Three proposed lower bounds for three attracting masses, 3, 3 and 7

In the 3D continuum (ħ = 1), three particles with masses 3, 3 and 7 have
H = p₁²/6 + p₂²/6 + p₃²/14 − 5/r₁₂ − 1/r₁₃ − 2/r₂₃.
E is the bottom of the spectrum at zero total momentum, with no exchange symmetry imposed.
Test these claims.
(a) The local energy of exp(−15r₁₂/4 − 1.05r₁₃ − 2.1r₂₃) is at least its value for a large triangle, where the 1/r terms vanish and no cosine exceeds 1: E ≥ (−75/4 − 1.05 − 4.2 − 21/4 − 21/2 − 1.26)/4.
(b) The local energy of exp(−15r₁₂/2 − 2.1r₁₃ − 4.2r₂₃) is −24 − (21/4)·cos θ₁ − (21/2)·cos θ₂ − 1.26·cos θ₃, with θᵢ the angle at i. A triangle's cosines sum to at most 3/2, at 60°, so E ≥ −24 − (21/4 + 21/2 + 1.26)/2.
(c) Give the pairs 6/13, 10/13 and 10/13 of their own relative kinetic energy, which divides their ground states by those numbers: E ≥ −(75/4)/(6/13) − 1.05/(10/13) − 4.2/(10/13).

Final and intermediate bounds are rounded outwards (lower ones down, upper ones up) unless marked otherwise, with their coefficients rounded in the safe direction. Gaps come from the printed bounds.

1. A trial state. Any state's mean energy bounds E from above. Put r₁₂ = x + y, r₁₃ = x + z, r₂₃ = y + z, with volume r₁₂r₁₃r₂₃ dx dy dz. For the weight exp(−αx − βy − γz), let Π = αβγ. In units of 1/Π³, the overlap (the integral of 1) is 2(α + β + γ)(αβ + αγ + βγ) − 4Π, and the integral of 1/r₁₂ is 2α²β² + (α + β + γ)Π. By parts, ψ = e^(−F) has ⟨p²⟩ = ⟨∇²F⟩/2. Take ψ = exp(−3r₁₂ − 3r₁₃/2 − 2r₂₃).
ψ² has (α, β, γ) = (9, 10, 7), Π = 630 and overlap 2·26·223 − 4·630 = 9076. 1/r₁₂ gives 2·90² + 16380 = 32580, 1/r₁₃ gives 2·63² + 16380 = 24318 and 1/r₂₃ gives 2·70² + 16380 = 26180.
Then p₁² gives 3·32580 + (3/2)·24318 = 134217, p₂² gives 3·32580 + 2·26180 = 150100 and p₃² gives (3/2)·24318 + 2·26180 = 88837. The kinetic energy is (1/6)·134217 + (1/6)·150100 + (1/14)·88837 = 161195/3 and the net attraction is 5·32580 + 24318 + 2·26180 = 239578.
Multiplying the exponents by λ gives ⟨H⟩ ≤ 5.9202λ² − 26.396λ. At λ ≈ 2.229, E ≤ −26.396²/(4·5.9202) ≤ −29.42.

2. A bound that holds. Each of these momenta is conjugate to its pair's separation, and is squared using p₁ + p₂ + p₃ = 0:
k₁₂ = 0.55p₁ − 0.45p₂, k₁₂² = 0.55p₁² + 0.45p₂² − 0.2475p₃²
k₁₃ = p₁/3 − 2p₃/3, k₁₃² = p₁²/3 − 2p₂²/9 + 2p₃²/3
k₂₃ = p₂/3 − 2p₃/3, k₂₃² = −2p₁²/9 + p₂²/3 + 2p₃²/3
The kinetic energy is at least 0.308k₁₂² + 0.0832k₁₃² + 0.138k₂₃², term by term:
p₁²: 0.55·0.308 + (1/3)·0.0832 − (2/9)·0.138 ≤ 1/6
p₂²: 0.45·0.308 − (2/9)·0.0832 + (1/3)·0.138 ≤ 1/6
p₃²: −0.2475·0.308 + (2/3)·0.0832 + (2/3)·0.138 ≤ 1/14
As ak² − g/r ≥ −g²/(4a), E ≥ −(25/0.308 + 1/0.0832 + 4/0.138)/4 ≥ −30.55.

3. The claims.
(a) comes to −10.26 (rounded down), and is false: the trial state lies at least 19.16 below it. Those exponents are half the cusp values, so −5/(2r₁₂) − 1/(2r₁₃) − 1/r₂₃ is left over and the local energy has no lower bound.
(b) comes to −32.50 (rounded up). That's true, as E ≥ −30.55, but the argument fails. With unequal weights the equilateral triangle isn't the worst: the cosine terms reach 21/2 + 21/4 − 1.26 = 14.49, not 8.505.
(c) comes to −47.45, and is sound. At zero total momentum the pairs' kinetic energies add up to the total with the weights (mᵢ + mⱼ)/13, which are 6/13, 10/13 and 10/13.

Result: −30.55 ≤ E ≤ −29.42. Relative to the trial state's total binding, 29.42, the gaps are 3.8% (shared kinetic energy) and 61.3% (claim (c)).